The best shape of cluster for the periodic Anderson model on the square lattice with flux π at n = 5/4

Spin-½ electrons move on an infinite two-dimensional lattice with sites A and B in each cell. Each site i also has a second orbital, labelled i′. Each cell's bonds, with the far end's cell offset in brackets, are of two types:
  α: A–B, B–A(1,0), with t = 1
  β: A–A(0,1), with t = 1; B–B(0,1), with t = −1
Each site has four bonds.

  H = −Σ_bonds t T_ij + Σ_sites [U₂ d_i′ + ε′ n_i′ − v T_ii′],

with T_ij = Σ_σ (c†_iσ c_jσ + h.c.), n_i = n_i↑ + n_i↓ and d_i = n_i↑ n_i↓. Here U₂ = 8, ε′ = −4 and v = 0.5. There are n = 5/4 electrons per site, or 5/2 per cell, and e is the ground-state energy per site.

Which of these clusters of four sites gives the highest lower bound on e? Sites are named by position, so B10 is site B of cell (1,0).
  (a) A00 B00 A01 A10
  (b) A00 B00 B01 A10
  (c) A00 A01 B01 A02
  (d) A00 B00 A01 B01

Bounds are rounded outwards (lower ones down, upper ones up). Gaps come from the printed numbers.

Averaging a ground state over the lattice's symmetries keeps its energy and gives equivalent terms equal means. All sites are equivalent. Symmetries may change signs of c, so within a type a hopping on a bond of opposite t counts with a minus sign. So if a cluster operator h has the same total coefficient, for each type of term, as one cell of H − μ Σ (n_i + n_i′), then 2e − 2.5μ = ⟨h⟩, which is at least the lowest level λ of h over all sectors of particle number and Sᶻ. Each bound has its own best μ, and a cluster's means refer to a mixture of the lowest states of h with the right density. A cell has two α bonds and two β bonds, so with the sites numbered as listed, equal weights are:
cluster | bonds | shape | weight of a bond (α, β) | of a site
(a) | α 12 24, β 13 | path | 1, 2 | 1/2
(b) | α 12 24, β 23 | star | 1, 2 | 1/2
(c) | α 23, β 12 24 | star | 2, 1 | 1/2
(d) | α 12 34, β 13 24 | 4-ring | 1, 1 | 1/2

Upper bounds come from trial states. Uncorrelated sites, filled at random so as to minimize just the on-site terms, have energy about −4.1052. A Hartree–Fock state (local spins up to 0.49 per orbital, a net spin of 0.47 per site) gives e ≤ −4.7111. Separate strips holding 3/4 of the bonds, in matrix-product states of bond dimension 50, give e ≤ −4.6081. A gap is the distance from a lower bound to −4.7111, relative to the energy −4.1052 + 4.7111 = 0.6059 gained over the uncorrelated sites.

Each bound is at its best μ. N lists the particle numbers in one optimal mixture, with uncertified probabilities.
cluster | equal weights | optimized weights | gap | N | seconds
(a) | −5.4306 | −5.1996 | 81% | 5 | 34
(b) | −5.5656 | −5.1929 | 80% | 5 | 9
(c) | −5.5656 | −5.1929 | 80% | 5 | 8
(d) | −4.8633 | −4.8633 | 25% | 5 | 7

Cluster (d) is best either way. Here a cluster with more bonds always gives the better optimized bound.

The weights of (a), at μ = −3.57, round to
  h = −0.41 T_11′ − 0.32 T_22′ − 0.23 T_33′ − 0.04 T_44′ − 1.39 T_12 − 0.61 T_24 − 2 T_13 + 7.05 d_1′ + 5.26 d_2′ + 3.46 d_3′ + 0.23 d_4′ − 0.39 n_1′ − 0.3 n_2′ − 0.16 n_3′ − 0.01 n_4′ + 3.22 n_1 + 1.79 n_2 + 1.79 n_3 + 0.34 n_4.
With 0, 1, 2, … electrons the lowest levels are about 0.00, −0.59, −1.08, −1.32, −1.454, −1.474, −1.437, −1.22, −0.89, −0.45, 1.43, 3.46, 6.76, 11.60, 16.62, 21.83, 28.56. The proved minimum gives e ≥ [−1.4744 − 3.57 × 2.5]/2 = −5.1997. A separate certificate, not shown, has less rounded coefficients, and its own minimum over all particle numbers gives −5.1996.

The weights of (b), at μ = −3.65, round to
  h = −0.25(T_11′ + T_44′)/2 − 0.49 T_22′ − 0.26 T_33′ − 2(T_12 + T_24)/2 + 2 T_23 + 3.31(d_1′ + d_4′)/2 + 8.77 d_2′ + 3.92 d_3′ − 0.06(n_1′ + n_4′)/2 − 0.49 n_2′ − 0.15 n_3′ + 1.58(n_1 + n_4)/2 + 3.89 n_2 + 1.83 n_3.
The levels are about 0.00, −0.66, −1.04, −1.17, −1.227, −1.261, −1.16, −0.40, 0.42, 1.62, 2.94, 4.58, 6.23, 10.00, 15.30, 20.85, 29.20. The proved minimum gives e ≥ [−1.2608 − 3.65 × 2.5]/2 = −5.1929.

For (d), at μ = −2.97, h is the sum over rows of the coefficient times the average of the operators.
operators | equal share | mean at equal shares (uncertified) | optimized coefficient, rounded
T_ii′, total −1:
  T_11′, T_33′ | 1/2 | 0.56 | −0.5
  T_22′, T_44′ | 1/2 | 0.56 | −0.5
T_ij on β bonds, total −2:
  T_13 | 1/2 | 0.46 | −1
  −T_24 | 1/2 | 0.46 | −1
d_i′, total 16:
  d_1′, d_3′ | 1/2 | 0.002 | 8
  d_2′, d_4′ | 1/2 | 0.002 | 8
n_i′, total −2.06:
  n_1′, n_3′ | 1/2 | 0.92 | −1.03
  n_2′, n_4′ | 1/2 | 0.92 | −1.03
n_i, total 5.94:
  n_1, n_3 | 1/2 | 0.33 | 2.97
  n_2, n_4 | 1/2 | 0.33 | 2.97
The terms that leave no choice add −2(T_12 + T_34)/2.
The levels are about 0.00, −0.61, −1.21, −1.77, −2.298, −2.301, −2.260, −2.07, −1.85, 0.90, 3.68, 6.61, 9.58, 13.08, 16.61, 20.18, 23.76. The proved minimum gives e ≥ [−2.3015 − 2.97 × 2.5]/2 ≥ −4.8633.

The gap 0.1522 of (d) splits among the terms of H by the difference of their uncertified means (each T as on the first bond of its type):
term | coefficient per site | mean in the bound | in the best trial state | part of the gap
T_ii′ | −0.5 | 0.5632 | 0.2761 | 0.144
T_ij on α bonds | −1 | 0.4632 | 0.3335 | 0.130
T_ij on β bonds | −1 | 0.4632 | 0.3339 | 0.129
d_i′ | 8 | 0.0020 | 0.0009 | −0.009
n_i′ | −4 | 0.9177 | 0.9783 | −0.242

Two shapes can share H, each adding its own λ. Pairing (d) with (b) gains nothing at this precision. No other pair was tried.

Result: −4.8633 ≤ e ≤ −4.7111, a gap of 25%. The lower bound comes from cluster (d), as worked above.

With U₂ tripled, the optimized bounds become (a) −5.1943, (b) −5.1876, (c) −5.1876 and (d) −4.8536, so the lead is unchanged.